The spin of four strongly repelling electrons on a seven-site cluster with 11 bonds

The seven sites have one orbital each, and the 11 bonds are 1–2–3–4–5–6, 1–4, 1–6, 2–4, 2–5, 2–6 and 4–7. The Hamiltonian is H = −t Σ hᵢⱼ + U Σ nᵢ↑nᵢ↓, where hᵢⱼ = Σσ (c†ᵢσ cⱼσ + h.c.) hops along a bond. Here t = −1, so energies are in units of |t|.

This finite Hubbard model holds four electrons, and E(S) is its lowest energy with total spin S. Which spin does the ground state have at large U, and from which U on can that be proved?

Each U that suffices for the proof is rounded up, as are bounds marked ≤. Ratios come from the printed numbers.

The one-electron levels are −2.306203, −1.518902, −0.859542, 0, 0.205297, 0.905299 and 3.574051. The fully polarized state fills the lowest four, for an energy of −4.6846 at any U. Let T be the hopping, P project on states with no doubly occupied site, and Q = 1 − P. At U = ∞ only PTP is left.

S | multiplets in P | in Q | lowest of T | lowest of PTP
0 | 70 | 126 | −7.6502 | −4.8206
1 | 105 | 105 | −6.9909 | −4.9351
2 | 35 | 0 | −4.6846 | −4.6846

The triplet wins at U = ∞, and since that state feels no repulsion, its energy E* ≈ −4.9351 is an upper bound at every U. For another spin, let γ be the height of PTP above E*, and κ the depth of T below E*, so that Q(H − E*)Q ≥ U − κ. With B = QTP, the Schur complement shows that this spin lies above E* once U > κ + ‖B(PTP − E*)⁻¹B†‖, and more crudely once U > κ + ‖B‖²/γ. For S = 0 the crude value is about 2.7151 + 21.11/0.1145. Keeping all of QHQ gives the exact U at which the spin passes E*. Each value is rounded up and verified (0.04 s in all), and covers every larger U. S = 2 has no states in Q, and stays above E*.

S | κ | γ | ‖B‖² | U that suffices: crude | with the resolvent | with all of QHQ
0 | 2.7151 | 0.1145 | 21.11 | 188 | 49.9 | 44.5

So the ground state is a triplet for every U ≥ 44.5. The crude test asks for 4.2 times that, and the resolvent for 1.12 times. The triplet's own energy is lower at finite U, and an upper bound found at one U holds for all smaller U. Using it in place of E* extends the proof a step at a time.

from U | E(1) ≤ | first other spin to reach it | proved down to U
44.5 | −5.0673 | 0 | 20.1
20.1 | −5.2175 | 0 | 12.2
12.2 | −5.3785 | 0 | 8.42
8.42 | −5.5400 | 0 | 6.38
6.38 | −5.6829 | 0 | 5.21
5.21 | −5.7964 | 0 | 4.51
4.51 | −5.8802 | 0 | 4.07
4.07 | −5.9405 | 0 | 3.79

Together these prove S = 1 for all U ≥ 3.79, where we stop. Uncertified values of E(S) − E*, for the spins that depend on U, are:

U | S = 0 | S = 1
1 | −2.049 | −1.686
2 | −1.559 | −1.401
5 | −0.778 | −0.885
10 | −0.361 | −0.526
20 | −0.133 | −0.284
50 | 0.012 | −0.118
100 | 0.063 | −0.060

Other electron numbers N < 7 go the same way. Near ties at U = ∞ are left undecided.

N | E* | other S | κ | γ | ‖B‖² | U with the resolvent | with all of QHQ
2 | −3.8251 (S = 1) | 0 | 0.7873 | 0.0567 | 15.38 | 45.7 | 41.1
3 | −4.9054 (S = 1/2) | 3/2 | −0.2208 | 0.2208 | 0.00 | 0 | 0
5 | −4.5575 (S = 3/2) | 1/2 | 3.9523 | 0.0255 | 22.31 | 277 | 271
5 | the same | 5/2 | −0.0782 | 0.0782 | 0.00 | 0 | 0
6 | −3.574 (S = 2 or 3, within 0.01) | – | – | – | – | – | –